Barta's bound for the XXZ model on a 12-site fragment of the face-centred cubic lattice

For 12 spins 1/2, H = Σ (−SᵢˣSⱼˣ − SᵢʸSⱼʸ + 0.5 SᵢᶻSⱼᶻ) over 27 bonds: the path 2–3–…–6, the path 7–8–…–11, 1–3, 1–4, 1–5, 2–7, 2–8, 3–7, 3–8, 3–9, 4–8, 4–9, 4–10, 5–9, 5–10, 5–11, 6–10, 6–11, 8–12, 9–12, 10–12. Bound the lowest energy E with total Sᶻ = 0, and the step from E to the lowest energy with Sᶻ = 1.

Bounds are rounded outwards (lower ones down, upper ones up) unless marked “about”, and the stars' minima are rounded down. Errors and the step's range come from the printed bounds.

Every exchange element is −1/2, though the graph has odd loops, so E ≥ min Hψ/ψ for any ψ > 0 on the 924 configurations with 6 spins down. If a counts antiparallel bonds, ψ = 1 has Hψ/ψ = 3.375 − 0.75a. As a is at most 19 and averages 27×2×6×6/(12×11) = 162/11, −10.875 ≤ E ≤ −7.670.

Take ψ = tᵃ with t = 1.13. Exchanging an antiparallel bond's spins adds −½t^(the change in a) to the diagonal energy. The worst configuration at each a:
a | configurations | down spins of the worst | Hψ/ψ
19 | 8 | {1,2,6,8,9,10} | −1.375 − ½(2 + 4t⁻¹ + 7t⁻² + 6t⁻³) ≥ −8.966
18 | 42 | {1,2,6,7,9,10} | −1.125 − ½(2t + 2 + 6t⁻¹ + 3t⁻² + 3t⁻³ + 2t⁻⁴) ≥ −8.738
17 | 108 | {1,2,5,6,8,9} | −0.875 − ½(t² + 2t + 4 + 6t⁻¹ + 4t⁻²) ≥ −8.865
16 | 184 | {2,4,5,7,9,10} | −0.625 − ½(8t + 4 + 4t⁻¹) ≥ −8.915
15 | 228 | {3,4,5,6,8,9} | −0.375 − ½(t³ + 2t² + 7t + 2 + 3t⁻¹) ≥ −8.656
14 | 146 | {1,3,4,6,8,9} | −0.125 − ½(t⁴ + 2t³ + 2t² + 5t + 2 + t⁻¹ + t⁻³) ≥ −8.275
13 | 84 | {1,2,3,4,6,8} | 0.125 − ½(2t⁴ + 2t³ + 3t² + 2t + 2 + 2t⁻¹) ≥ −7.879
12 | 56 | {1,2,3,5,6,7} | 0.375 − ½(t⁴ + 4t³ + 4t² + 2 + t⁻¹) ≥ −7.323
11 | 36 | {1,3,4,5,8,9} | 0.625 − ½(t⁶ + t⁴ + 5t³ + t² + 3t) ≥ −7.172
10 | 20 | {2,3,6,7,8,11} | 0.875 − ½(4t⁴ + 6t³) ≥ −6.715
9 | 4 | {1,2,3,7,8,9} | 1.125 − ½(2t⁴ + 2t³ + 2t² + 2t⁻¹ + t⁻²) ≥ −4.502
8 | 4 | {2,3,4,7,8,9} | 1.375 − ½(2t⁵ + 4t⁴ + 2t) ≥ −4.859
7 | 4 | {1,2,3,4,7,8} | 1.625 − ½(2t⁶ + 2t⁵ + 2t⁴ + t²) ≥ −4.569
So E ≥ −8.966. Raising t worsens the row a = 16, and lowering it a = 19. Numerically, those values of a hold 29% and 4.0% of the true state's weight.

For comparison, a star of d bonds with Sᶻ = m has its lowest level at −Δ/4 − ½√((d+1)²/4 + (Δ² − 1)m²) if |m| ≤ (d − 1)/2, where Δ = 0.5 is the zz coupling. Its polarized states, at Δd/4, lie higher. H is half the sum of the stars of 3 and 6 bonds around every site, with the minima −0.125 − 4/4 and −0.125 − ½√(3.5² − 0.75×0.5²), so E ≥ ½(−6×1.125 − 6×1.862) = −8.961.

The eigenvector certifies −8.25823 ≤ E ≤ −8.25822. Barta's and Rayleigh's bounds, each optimized, with parameters counted after symmetry and errors relative to that upper end:
  tᵃ (1 parameter): −8.924 (8.1%) and −8.164 (1.1%)
  a factor per bond (8 parameters): −8.581 (3.9%) and −8.245 (0.16%)
  + pairs at distance 2 (13 parameters): −8.363 (1.3%) and −8.2567 (0.018%)
  + all pairs (13 parameters): −8.363 (1.3%) and −8.2567 (0.018%)
Rayleigh's best t is about 1.199, and at its unrounded value Barta's bound is about −9.1.

With 5 spins down, such functions give [−8.07, −7.9708]. So by them alone the step lies between −8.07 + 8.2567 = 0.1867 and −7.9708 + 8.363 = 0.3922. That sector's eigenvector certifies [−7.97187, −7.97186], and the two eigenvectors narrow the difference to [0.28635, 0.28637].